Rydberg blockade on a 36-site patch of the square lattice, at detuning Δ = 1

36 atoms sit on a square grid of spacing 1 (dots are empty):
  .  .  .  1  2  3  .  .
  .  .  4  5  6  7  .  .
  8  9 10 11 12 13  .  .
 14 15 16 17 18 19 20 21
 22 23 24 25 26 27 28  .
 29 30 31 32 33 34  .  .
  .  .  . 35  .  .  .  .
  .  .  . 36  .  .  .  .
A radius of 1.6 blockades 105 pairs. No such pair may be doubly excited. In units of half the Rabi frequency, H = −Σ σˣᵢ − Δk on the allowed configurations, where k counts excited atoms and Δ = 1. Bound the lowest energy E₀.

Bounds, including those on Hψ/ψ, ⟨k⟩ and the cliques' levels, are rounded outwards (lower ones down, upper ones up). Widths come from the printed bounds.

Keeping the blockade only inside the cliques {1,4,5}, {2,3,6,7}, {8,9,14,15}, {10,11,16,17}, {12,13,18,19}, {20,21,28}, {22,23,29,30}, {24,25,31,32}, {26,27,33,34}, {35,36} enlarges the space, which can only lower the energy. Each clique is then a superatom whose drive grows as √size, with lowest level −(1 + √(1 + 4×4))/2 > −2.562, −(1 + √(1 + 4×3))/2 > −2.303 and −(1 + √(1 + 4×2))/2 = −2, so E₀ ≥ −7×2.562 − 2×2.303 − 2 = −24.54.

Off-diagonal elements are ≤ 0, so E₀ ≥ min Hψ/ψ for any ψ > 0 (Barta). The N(k) configurations with k excitations leave at most F(k) atoms free to be excited. Take ψ = 0.64ᵏ. Then Hψ/ψ (last column) is lowest for an excited set that leaves the most free:
k | N | such a set | its free atoms | F | −k/0.64 − k − 0.64F ≥
0 | 1 | {} | {1…36} | 36 | −23.04
1 | 36 | {36} | {1…34} | 34 | −24.33
2 | 525 | {21,36} | {1…19,22…27,29…34} | 31 | −24.97
3 | 4054 | {1,3,36} | {8…34} | 27 | −24.97
4 | 18,220 | {1,3,21,36} | {8…19,22…27,29…34} | 24 | −25.61
5 | 49,469 | {1,3,8,21,36} | {10,11,12,13,16,17,18,19,22…27,29…34} | 20 | −25.62
6 | 81,718 | {1,3,8,10,21,36} | {12,13,18,19,22…27,29…34} | 16 | −25.62
7 | 80,771 | {1,3,8,10,12,21,36} | {22…27,29…34} | 12 | −25.62
8 | 45,618 | {1,3,8,10,12,20,34,36} | {22,23,24,25,29,30,31,32} | 8 | −25.62
9 | 13,274 | {1,3,8,10,12,20,22,34,36} | {24,25,31,32} | 4 | −25.63
10 | 1502 | {1,3,8,10,12,20,22,24,26,35} | {} | 0 | −25.63
So this ψ gives E₀ ≥ −25.63. From above, ψ = 0.75ᵏ weights the rows by N×0.5625ᵏ ≈ 1, 20.3, 166, 722, 1824, 2786, 2589, 1439, 457, 74.8, 4.76. The unrounded weights give ⟨k⟩ ≥ 5.328, so E₀ ≤ −(1 + 2/0.75)⟨k⟩ ≤ −19.53.

Now let ψ be any function of k. Barta gives E₀ ≥ −25.59 if every ratio r(k) = ψ(k+1)/ψ(k) has F(k)r(k) ≤ 25.59 − k − k/r(k−1). Rounding each down:
  r(0) = 25.59/36 → 0.71083
  r(1) = (25.59 − 1 − 1/0.71083)/34 → 0.68185
  r(2) = (25.59 − 2 − 2/0.68185)/31 → 0.66634
  r(3) = (25.59 − 3 − 3/0.66634)/27 → 0.66991
  r(4) = (25.59 − 4 − 4/0.66991)/24 → 0.65079
  r(5) = (25.59 − 5 − 5/0.65079)/20 → 0.64535
  r(6) = (25.59 − 6 − 6/0.64535)/16 → 0.64329
  r(7) = (25.59 − 7 − 7/0.64329)/12 → 0.64236
  r(8) = (25.59 − 8 − 8/0.64236)/8 → 0.64199
  r(9) = (25.59 − 9 − 9/0.64199)/4 → 0.64277
and finally 25.59 − 10 − 10/0.64277 ≈ 0.032 ≥ 0. This is a tridiagonal eigenproblem with squared off-diagonals (k+1)F(k) = 36, 68, 93, 108, 120, 120, 112, 96, 72, 40. Rayleigh's upper bound replaces F(k) by its mean (k+1)N(k+1)/N(k), giving 36, 2²×525/36 ≈ 58.3, 3²×4054/525 ≈ 69.5, 4²×18220/4054 ≈ 71.9, 5²×49469/18220 ≈ 67.9, 6²×81718/49469 ≈ 59.5, 7²×80771/81718 ≈ 48.4, 8²×45618/80771 ≈ 36.1, 9²×13274/45618 ≈ 23.6, 10²×1502/13274 ≈ 11.3.

Barta's and Rayleigh's bounds, each optimized separately, with parameters counted after symmetry and widths relative to the 10.7148 that driving provably gains below −10:
  ψ(k), from the two tridiagonal eigenvalues (10 parameters): [−25.5897, −19.6083], 56%
  a factor per excited atom (36 parameters, 3 s): [−24.4697, −20.5407], 37%
  × a function of k (45 parameters, 12 s): [−23.6263, −20.5547], 29%
  × a factor per free atom (76 parameters, 51 s): [−21.6153, −20.6916], 8.6%
  eigenvector (all 295,188 configurations, 3 s): [−20.7149, −20.7148]

Elsewhere ψ(k) gives [−7.88, −6.87] at Δ = −4, [−19.92, −15.17] at Δ = 0, [−32.36, −25.87] at Δ = 2 and [−201.99, −200.56] at Δ = 20. For large Δ the ends approach −10Δ − 40/Δ and −10Δ − 11.3/Δ.